Lowest energy at 2 flux quanta per cell in a square lattice with plane group p4mm

A spinless charge in the infinite plane has H = (−i∇ − A)² + V, with

V = 0.1 C₁ − 0.05 C₂ − 0.05 C₃
C₁ = cos x + cos y
C₂ = cos 2x + cos 2y
C₃ = cos 2x cos y + cos x cos 2y

Lengths are in units of a/2π and energies of (2πħ/a)²/2m, for a square of side a. Reciprocal vectors G = (h, j) have integer entries, and |G|² = h² + j². The field B = curl A is uniform, and B times the cell's area is 2π × 2. Bound the bottom E₀ of the spectrum.

Bounds are rounded outwards (lower ones down, upper ones up) unless marked ≈, and the factors exp(−X/2) and √(1 − exp(−X)) below are rounded up. Percentages come from the printed numbers.

The cell's area is 4π², so B ≈ 0.31830989, and without V the Landau levels are (2n + 1)B. Term by term V ≥ −(0.1×2 + 0.05×2 + 0.05×2) = −0.4, and subdividing the cell proves V ≥ v = −0.201. Hence E₀ ≥ B + v ≥ 0.1173. By the diamagnetic inequality, E₀ is also at least its value with no field, which plane waves put above −0.0111. To mix the two, let K = (−i∇ − A)² ≥ B and write H = 0.8K + (0.2K + V). The bracket is at least the bottom of −0.2∇² + V, which plane waves put above −0.0518. So E₀ ≥ 0.8B − 0.0518 ≥ 0.2028, better than either.

Let P project on the lowest Landau level. It turns a wave exp(iG·r) into exp(−X/2) times a unitary, with X = |G|²/2B. These are the waves of V and V²:

wave | G² | sum of coefficients' sizes ≤ | X | exp(−X/2) ≤
C₁ | 1 | 2 | 1.571 | 0.456
C₂ | 4 | 2 | 6.28 | 0.044
C₃ | 5 | 2 | 7.85 | 0.020
C₄ = cos x cos y | 2 | 1 | 3.142 | 0.208
C₅ = cos 2x cos 2y | 8 | 1 | 12.6 | 0.002
C₆ = cos 3x + cos 3y | 9 | 2 | 14.1 | 0.001
C₇ = cos 3x cos y + cos x cos 3y | 10 | 2 | 15.7 | 0.001
C₈ = cos 3x cos 2y + cos 2x cos 3y | 13 | 2 | 20.4 | 0.001
C₉ = cos 4x + cos 4y | 16 | 2 | 25.1 | 0.001
C₁₀ = cos 4x cos y + cos x cos 4y | 17 | 2 | 26.7 | 0.001
C₁₁ = cos 3x cos 3y | 18 | 1 | 28.3 | 0.001
C₁₂ = cos 4x cos 2y + cos 2x cos 4y | 20 | 2 | 31.4 | 0.001

So ‖PVP‖ ≤ 0.2×0.456 + 0.1×0.044 + 0.1×0.02 = 0.0976. Each wave leaks out of the level with amplitude √(1 − exp(−X)), so the squared coupling to higher levels is at most (0.2×0.891 + 0.1×1 + 0.1×1)² ≤ 0.1431. It's also at most ‖PV²P‖, and
V² = 0.01375 − 0.0025 C₁ + 0.000625 C₂ − 0.0075 C₃ + 0.01125 C₄ − 0.005 C₅ − 0.005 C₆ − 0.00375 C₇ + 0.0025 C₈ + 0.001875 C₉ + 0.0025 C₁₀ + 0.00125 C₁₁ + 0.000625 C₁₂
makes that at most 0.01375 + 0.005×0.456 + 0.00125×0.044 + 0.015×0.02 + 0.01125×0.208 + 0.005×0.002 + 0.01×0.001 + 0.0075×0.001 + 0.005×0.001 + 0.00375×0.001 + 0.005×0.001 + 0.00125×0.001 + 0.00125×0.001 ≤ 0.0188. The two blocks of H are at least B − 0.0976 ≥ 0.22070 and 3B + v ≥ 0.75392. The 2×2 matrix with that diagonal and squared coupling 0.0188 gives E₀ ≥ 0.1875, which is no improvement. From above, the level's Gaussian state damps each wave by exp(−X). Centred at (1, 1)π, where C₁ ≈ −2.00, C₂ ≈ 2.00 and C₃ ≈ −2.00, it gives E₀ ≤ 0.2766.

The unitaries for (1, 0) and (0, 1) commute up to exp(±2πi × 1/2), so they reduce to 2×2 clock and shift matrices, times phases exp(iθ₁) and exp(iθ₂). Now let P keep N levels. At each θ, Ritz's method gives an upper bound. Any E < (2N + 1)B + v is a lower one if no eigenvalue falls below it on subtracting [PV²P − (PVP)²]/[(2N + 1)B + v − E] (Schur). The best state's energy is stationary in θ, so a grid of half-spacing δ misses it by at most ½Σ|V(G)|(|h| + |j|)²δ² ≈ 0.750δ², an allowance that the lower bounds include.

N | (2N + 1)B + v | E₀ ≥ | E₀ ≤ | width/(B − E₀) | allowance for θ | time
1 | 0.75 | 0.2284 | 0.2482 | 26% | 7.1×10⁻⁵ | 0.7 s
2 | 1.39 | 0.2391 | 0.2482 | 12% | 7.1×10⁻⁵ | 0.7 s
4 | 2.66 | 0.2422 | 0.2446 | 3.2% | 7.8×10⁻⁶ | 0.9 s
8 | 5.21 | 0.24272 | 0.24291 | 0.25% | 7.8×10⁻⁶ | 1.3 s
32 | 20.49 | 0.2427737 | 0.2427816 | 0.010% | 7.8×10⁻⁶ | 4.9 s

So 0.2427737 ≤ E₀ ≤ 0.2427816, and the lattice lowers the energy by between 0.0755282 and 0.0755362. The lowest level's upper bound alone finds 93% of the proved 0.0755282. At other fields:

flux quanta | B | E₀ | B − E₀
0 | 0 | [−0.0111, −0.0110] | [0.0110, 0.0111]
1 | 0.15915 | [0.1094, 0.1098] | [0.0493, 0.0498]
2 | 0.31830989 | [0.2427737, 0.2427816] | [0.0755282, 0.0755362]
4 | 0.63662 | [0.5270, 0.5272] | [0.1094, 0.1097]